Bazley's projection for a perturbed Coulomb problem in two dimensions

(a) A particle in two dimensions has H = −∇² + V with V = V₀ + P, V₀ = −2/r and P = 6r/5 (ħ²/2m = 1). E₀ is its lowest energy. Bound E₀ from below using only matrix elements of 1/P.
(b) As in (a), with V₀ = −3/r.

Bounds are rounded outwards (lower ones down, upper ones up). Gaps and percentages come from the rounded numbers as printed.

(a) The ground state has no node, so work among radial states. Here ∇²ψ = ψ″ + ψ′/r, with weight r.

With V₀ alone the levels are eₙ = −4/(2n + 1)², so E₀ ≥ −4. As P > 0, Cauchy–Schwarz gives P ≥ Σ|φᵢ⟩(M⁻¹)ᵢⱼ⟨φⱼ| over the first few eigenfunctions, with Mᵢⱼ = (φᵢ, φⱼ/P). This leaves all other levels unmoved. Here 1/P = 5/(6r). In units of ‖φ₀‖², the weighted integral of rⁿe^(−kr) is 16(n + 1)!/k^(n + 2).

Start with φ₀ = e^(−2r):
  M₀₀ = ∫(5/(6r))e^(−4r) = 10/3
The lowest level moves to −4 + 3/10 = −37/10, which is under e₁ = −4/9 and so bounds E₀.

Add φ₁ = (1 − 4r/3)e^(−2r/3), of energy −4/9 and squared norm 27:
  M₀₁ = ∫(5/(6r) − 10/9)e^(−8r/3) = 5 − 5/2 = 5/2
  M₁₁ = ∫(5/(6r) − 20/9 + 40r/27)e^(−4r/3) = 10 − 20 + 20 = 10
On this span the operator is diag(e) + M⁻¹diag(‖φ‖²) = [[−236/65, −162/65], [−6/65, 1684/585]]. Its characteristic equation 2925E² + 2200E − 31244 = 0 has no root below −3.67, which is under e₂ = −4/25 and so bounds E₀.

Upper bound. Take ψ = φ = e^(−2r). Averaging over the normalized φ², ⟨rⁿ⁺¹⟩/⟨rⁿ⟩ = (n + 2)/4, so ⟨1/r⟩ = 4 and ⟨r⟩ = 1/2. Then
  norm = 1
  kinetic = 4
  potential = ⟨6r/5 − 2/r⟩ = 3/5 − 8 = −37/5
and E₀ ≤ (4 − 37/5) = −17/5 = −3.4.

So −3.670 ≤ E₀ ≤ −3.400, a gap of 47% of the shift that P causes (0.573). Numerically (uncertified) E₀ ≈ −3.4274. On the same scale the lower bounds −4.000, −3.700 and −3.670 miss it by 100%, 48% and 42%, and the upper by 4.8%.

(b) With V₀ alone the levels are eₙ = −9/(2n + 1)², so E₀ ≥ −9. Here 1/P = 5/(6r). In units of ‖φ₀‖², the weighted integral of rⁿe^(−kr) is 36(n + 1)!/k^(n + 2).

Start with φ₀ = e^(−3r):
  M₀₀ = ∫(5/(6r))e^(−6r) = 5
The lowest level moves to −9 + 1/5 = −44/5, which is under e₁ = −1 and so bounds E₀.

Add φ₁ = (1 − 2r)e^(−r), of energy −1 and squared norm 27:
  M₀₁ = ∫(5/(6r) − 5/3)e^(−4r) = 15/2 − 15/4 = 15/4
  M₁₁ = ∫(5/(6r) − 10/3 + 10r/3)e^(−2r) = 15 − 30 + 30 = 15
On this span the operator is diag(e) + M⁻¹diag(‖φ‖²) = [[−569/65, −108/65], [−4/65, 79/65]]. Its characteristic equation 325E² + 2450E − 3491 = 0 has no root below −8.77, which is under e₂ = −9/25 and so bounds E₀.

Upper bound. Take ψ = φ = e^(−3r). Averaging over the normalized φ², ⟨rⁿ⁺¹⟩/⟨rⁿ⟩ = (n + 2)/6, so ⟨1/r⟩ = 6 and ⟨r⟩ = 1/3. Then
  norm = 1
  kinetic = 9
  potential = ⟨6r/5 − 3/r⟩ = 2/5 − 18 = −88/5
and E₀ ≤ (9 − 88/5) = −43/5 = −8.6.

So −8.770 ≤ E₀ ≤ −8.600, a gap of 43% of the shift that P causes (0.394). Numerically (uncertified) E₀ ≈ −8.6062. On the same scale the lower bounds −9.000, −8.800 and −8.770 miss it by 100%, 49% and 42%, and the upper by 1.6%.